Lowest level of a dodecomino with hard, free and attractive walls

A B · · ·
C D E F G
H I J K L

In the union of these 12 unit squares, a particle has the energy ∫|∇ψ|² + ∮αψ², so that ∂ψ/∂n + αψ = 0 on the boundary. Here α = −2 along the right of B; α = 0 (free, or Neumann) along the top of AB and the top of EFG; and α = ∞ (hard, ψ = 0) on every other wall. Bound the lowest eigenvalue λ, in the continuum, and decide its sign. Also bound s = ∫ψ² over the wall with α = −2, for the normalized ground state.

Bounds are rounded outwards (lower ones down, upper ones up). Gaps and the bounds on s come from the printed numbers.

Along a straight run of squares, the energy per unit probability is at least the lowest level of an interval with the same length and end coefficients.

direction | runs | length | α at the ends | level ≥
along x | AB | 2 | −2, ∞ | −3.995
along x | CDEFG, HIJKL | 5 | ∞, ∞ | 0.394
along y | ACH, BDI | 3 | 0, ∞ | 0.274
along y | EJ, FK, GL | 2 | 0, ∞ | 0.616

No square's two runs are cheaper than A's, so slicing gives λ ≥ −3.721.

From above, try a piecewise bilinear ψ with these corner values:

 0  2 20  ·  ·  ·
 0  2  6  0  0  0
 0  1  1  1  0  0
 0  0  0  0  0  0

Summed over A to L, ∫|∇ψ|² = (24 + 1216 + 16 + 94 + 114 + 4 + 0 + 4 + 6 + 6 + 4 + 0)/6 = 248 and ∫ψ² = (48 + 2584 + 28 + 268 + 192 + 4 + 0 + 4 + 12 + 12 + 4 + 0)/36 = 263/3. The integral of ψ² is 556/3 where α = −2. So λ ≤ −368/263 ≤ −1.399.

Hersch's method gives each shared edge its own number p, and adds p∫ψ² over that edge to the energy on one side and −p∫ψ² on the other, which changes nothing in total. Each square then separates into intervals with these Robin coefficients at their ends (α at walls), and λ is at least the lowest square's level. The table gives each interval's two coefficients and its ground state, with rounded constants and coordinates measured within the square, and adds up the exact levels, each rounded down.

square | x ends: ground state | y ends: ground state | level ≥
A | (∞, −1.8): sinh(1.68x) | (0.4, 0): cos(0.593(1−y)) | −2.819 + 0.351 = −2.468
B | (1.8, −2): cosh(2.00x + 1.5) | (2.3, 0): cos(1.12(1−y)) | −4.016 + 1.250 = −2.766
C | (∞, −1.9): sinh(1.80x) | (2.3, −0.4): sin(0.768y + 0.32) | −3.236 + 0.590 = −2.646
D | (1.9, 1.9): cos(1.69x − 0.84) | (1.7, −2.3): cosh(2.31y + 0.94) | 2.851 − 5.322 = −2.471
E | (−1.9, 1.8): cosh(1.90(1−x) + 1.8) | (2, 0): cos(1.08(1−y)) | −3.619 + 1.159 = −2.460
F | (−1.8, 1.9): sinh(1.80(1−x) + 1.8) | (0.6, 0): cos(0.705(1−y)) | −3.231 + 0.497 = −2.734
G | (−1.9, ∞): sinh(1.80(1−x)) | (0.8, 0): cos(0.791(1−y)) | −3.236 + 0.625 = −2.611
H | (∞, 0): sin(πx/2) | (∞, −2.3): sinh(2.25y) | 2.467 − 5.060 = −2.593
I | (0, 0): 1 | (∞, −1.7): sinh(1.55y) | −2.418
J | (0, 1.9): cos(1.06x) | (∞, −2): sinh(1.92y) | 1.126 − 3.668 = −2.542
K | (−1.9, 1.9): exp(−1.9x) | (∞, −0.6): sin(1.05y) | −3.610 + 1.108 = −2.502
L | (−1.9, ∞): sinh(1.80(1−x)) | (∞, −0.8): sin(0.759y) | −3.236 + 0.576 = −2.660

Hence λ ≥ −2.766, set by B. Subdividing tightens this. Each row below uses the optimal p on its grid for the lower bound, and Rayleigh–Ritz with piecewise biquadratic functions for the upper one. The best trial state's kinetic energy is 4.74. Graded parts grow as 1:3:5:… from both ends.

parts per side | numbers p | functions | lower | upper | gap/kinetic energy | time
1 | 16 | 44 | −2.741 | −2.411 | 7.0% | 9 ms
2 equal | 80 | 184 | −2.657 | −2.517 | 3.0% | 20 ms
4 graded | 352 | 752 | −2.586 | −2.548 | 0.80% | 50 ms
8 graded | 1472 | 3040 | −2.5645 | −2.5548 | 0.20% | 0.2 s
16 graded | 6016 | 12224 | −2.5583 | −2.5557 | 0.055% | 0.7 s

The attraction pulls λ below zero, which the bilinear trial state is the first to prove.

If α = −2 is changed to β, the old ground state shows that the new level is at most −2.5557 + (β + 2)s.

β | lower | upper | hence
−3 | −7.2914 | −7.2853 | s ≤ 4.74
−2.2 | −3.3336 | −3.3287 | s ≤ 3.89
−1.8 | −1.8736 | −1.8696 | s ≥ 3.41
−1 | 0.0232 | 0.0250 | s ≥ 2.57

The best biquadratic trial state has s = 3.65.